Casimir bounds for a Heisenberg magnet on a graph of six sites and eight bonds

Site i has spin sᵢ and spin vector Sᵢ (ħ = 1). Enclose the lowest eigenvalue E₀ of
  (a) H = 3S₁·S₂ + S₁·S₃ + S₂·S₄ + 3S₃·S₄ + 2S₃·S₅ + 2S₃·S₆ + 2S₄·S₅ + 2S₄·S₆, with all spins 1/2
  (b) H = 2S₁·S₂ + 2S₁·S₃ + 2S₂·S₄ − S₃·S₄ − S₃·S₅ − S₃·S₆ − S₄·S₅ − S₄·S₆, with spin 1/2 on sites 1, 2, 5 and 6; 1 on sites 3 and 4
  (c) H = 2S₁·S₂ + S₁·S₃ + S₂·S₄ + S₃·S₄ + 2S₃·S₅ + 2S₃·S₆ + 2S₄·S₅ + 2S₄·S₆, with all spins 3/2

Bounds are rounded outwards (lower ones down, upper ones up). Percentages come from the rounded numbers as printed.

(a) Giving each term its own lowest eigenvalue, E₀ ≥ −12. Larger blocks can do better, and the addition of angular momenta solves some of them.

If the spins of two groups of sites add up to p ≥ q, the scalar product of their spin vectors is at least −q(p + 1). Allowing stars (a site with some of its neighbours), write H as the sum of the left sides in
  3S₁·S₂ ≥ −3·(1/2)·(3/2) = −9/4
  (1/2)S₃·(S₄ + S₅ + S₆) ≥ −(1/2)·(1/2)·(5/2) = −5/8
  S₃·(S₁ + S₄ + S₅ + S₆) ≥ −(1/2)·3 = −3/2
  (1/2)S₄·(S₃ + S₅ + S₆) ≥ −5/8
  S₄·(S₂ + S₃ + S₅ + S₆) ≥ −3/2
  (1/2)S₅·(S₃ + S₄) ≥ −(1/2)·(1/2)·2 = −1/2
  (1/2)S₆·(S₃ + S₄) ≥ −1/2
The shared terms add up: 1/2 + 1 + 1/2 + 1 = 3 for S₃·S₄; 1/2 + 1 + 1/2 = 2 for S₃·S₅, S₃·S₆, S₄·S₅, S₄·S₆. So E₀ ≥ −15/2 = −7.5.

Over all pairs of a group with total spin S, Σ Sᵢ·Sⱼ = [S(S+1) − Σ sᵢ(sᵢ+1)]/2. Allowing fully connected groups, write H as the sum of the left sides in
  2S₁·S₂ ≥ −2·(1/2)·(3/2) = −3/2
  (1/2)S₁·(S₂ + S₃) ≥ −1/2
  (1/2)S₂·(S₁ + S₄) ≥ −1/2
  (1/2)S₃·(S₁ + S₅ + S₆) ≥ −5/8
  (1/2)S₄·(S₂ + S₅ + S₆) ≥ −5/8
  (3/2)[S₃·S₄ + S₃·S₅ + S₄·S₅] ≥ (3/2)(3/4 − 3·(3/4))/2 = −9/8
  (3/2)[S₃·S₄ + S₃·S₆ + S₄·S₆] ≥ −9/8
Here 2 + 1/2 + 1/2 = 3 for S₁·S₂; 1/2 + 1/2 = 1 for S₁·S₃, S₂·S₄; 1/2 + 3/2 = 2 for S₃·S₅, S₃·S₆, S₄·S₅, S₄·S₆; 3/2 + 3/2 = 3 for S₃·S₄. So E₀ ≥ −6. Allowing bipartite blocks (two groups with every bond between them) gains nothing.

For an upper bound, take the state with
  S₅ + S₆ (spin 1) and S₃ + S₄ (spin 1) coupled to spin 0, with scalar product −2
  the singlet S₁·S₂ = −3/4
In a group of sites at its largest spin p, Sᵢ acts as sᵢ/p times the group's spin, and an inner bond gives sᵢsⱼ. A bond between separate factors of the state gives ⟨Sᵢᶻ⟩⟨Sⱼᶻ⟩. This gives ⟨H⟩ = 3·(−3/4) + 3·(1/4) + 2·(−1/2) + 2·(−1/2) + 2·(−1/2) + 2·(−1/2) = −11/2 = −5.5.

Hence −6 ≤ E₀ ≤ −5.5, a gap of 9.1% of the trial energy's depth below the spectrum's mean (at 0). Numerically (uncertified) E₀ ≈ −5.5616, so the lower bound has 88% of the slack.

(b) Term by term, E₀ ≥ −17/2.

Allowing stars, write H as the sum of the left sides in
  −S₃·S₄ ≥ −1
  −S₃·S₅ ≥ −1/2
  −S₃·S₆ ≥ −1/2
  −S₄·S₅ ≥ −1/2
  −S₄·S₆ ≥ −1/2
  2S₂·S₄ ≥ −2·(1/2)·2 = −2
  2S₁·(S₂ + S₃) ≥ −2·(1/2)·(5/2) = −5/2
So E₀ ≥ −15/2 = −7.5. Allowing fully connected groups gains nothing. Allowing bipartite blocks gains nothing.

For an upper bound, take the state with
  S₂ and S₄ coupled to spin 1/2 up, with scalar product −1 and ⟨S₂ᶻ⟩ = −1/6, ⟨S₄ᶻ⟩ = 2/3
  S₃ and S₁ coupled to spin 1/2 up, with scalar product −1 and ⟨S₁ᶻ⟩ = −1/6, ⟨S₃ᶻ⟩ = 2/3
  S₅ᶻ = S₆ᶻ = 1/2
The moments follow from a rule: if spins p and q are coupled to total spin S with Sᶻ = S, the first has the mean z component [S(S+1) + p(p+1) − q(q+1)]/(2S + 2). This gives ⟨H⟩ = 2·(−1/6)·(−1/6) + 2·(−1) + 2·(−1) − (2/3)·(2/3) − (2/3)·(1/2) − (2/3)·(1/2) − (2/3)·(1/2) − (2/3)·(1/2) = −103/18 ≤ −5.7222.

Hence −7.5 ≤ E₀ ≤ −5.7222, a gap of 31% of the trial energy's depth below the spectrum's mean (at 0). Numerically E₀ ≈ −6.0421, so the lower bound has 82% of the slack.

(c) Term by term, E₀ ≥ −195/4.

Allowing stars, write H as the sum of the left sides in
  2S₁·S₂ ≥ −2·(3/2)·(5/2) = −15/2
  S₃·(S₁ + S₄ + S₅ + S₆) ≥ −(3/2)·7 = −21/2
  S₄·(S₂ + S₅ + S₆) ≥ −(3/2)·(11/2) = −33/4
  S₅·(S₃ + S₄) ≥ −(3/2)·4 = −6
  S₆·(S₃ + S₄) ≥ −6
Here 1 + 1 = 2 for S₃·S₅, S₃·S₆, S₄·S₅, S₄·S₆. So E₀ ≥ −153/4 = −38.25.

Allowing fully connected groups, write H as the sum of the left sides in
  2S₁·S₂ ≥ −15/2
  (1/2)S₃·(S₅ + S₆) ≥ −(1/2)·(3/2)·4 = −3
  S₃·(S₁ + S₅ + S₆) ≥ −33/4
  (1/2)S₄·(S₅ + S₆) ≥ −3
  S₄·(S₂ + S₅ + S₆) ≥ −33/4
  (1/2)[S₃·S₄ + S₃·S₅ + S₄·S₅] ≥ (1/2)(3/4 − 3·(15/4))/2 = −21/8
  (1/2)[S₃·S₄ + S₃·S₆ + S₄·S₆] ≥ −21/8
Here 1/2 + 1 + 1/2 = 2 for S₃·S₅, S₃·S₆, S₄·S₅, S₄·S₆; 1/2 + 1/2 = 1 for S₃·S₄. So E₀ ≥ −141/4 = −35.25. Allowing bipartite blocks gains nothing.

For an upper bound, take the state with
  S₅ + S₆ (spin 3) and S₃ + S₄ (spin 3) coupled to spin 0, with scalar product −12
  the singlet S₁·S₂ = −15/4
This gives ⟨H⟩ = 2·(−15/4) + 9/4 + 2·(−3) + 2·(−3) + 2·(−3) + 2·(−3) = −117/4 = −29.25.

Hence −35.25 ≤ E₀ ≤ −29.25, a gap of 21% of the trial energy's depth below the spectrum's mean (at 0). Numerically E₀ ≈ −29.7176, so the lower bound has 92% of the slack.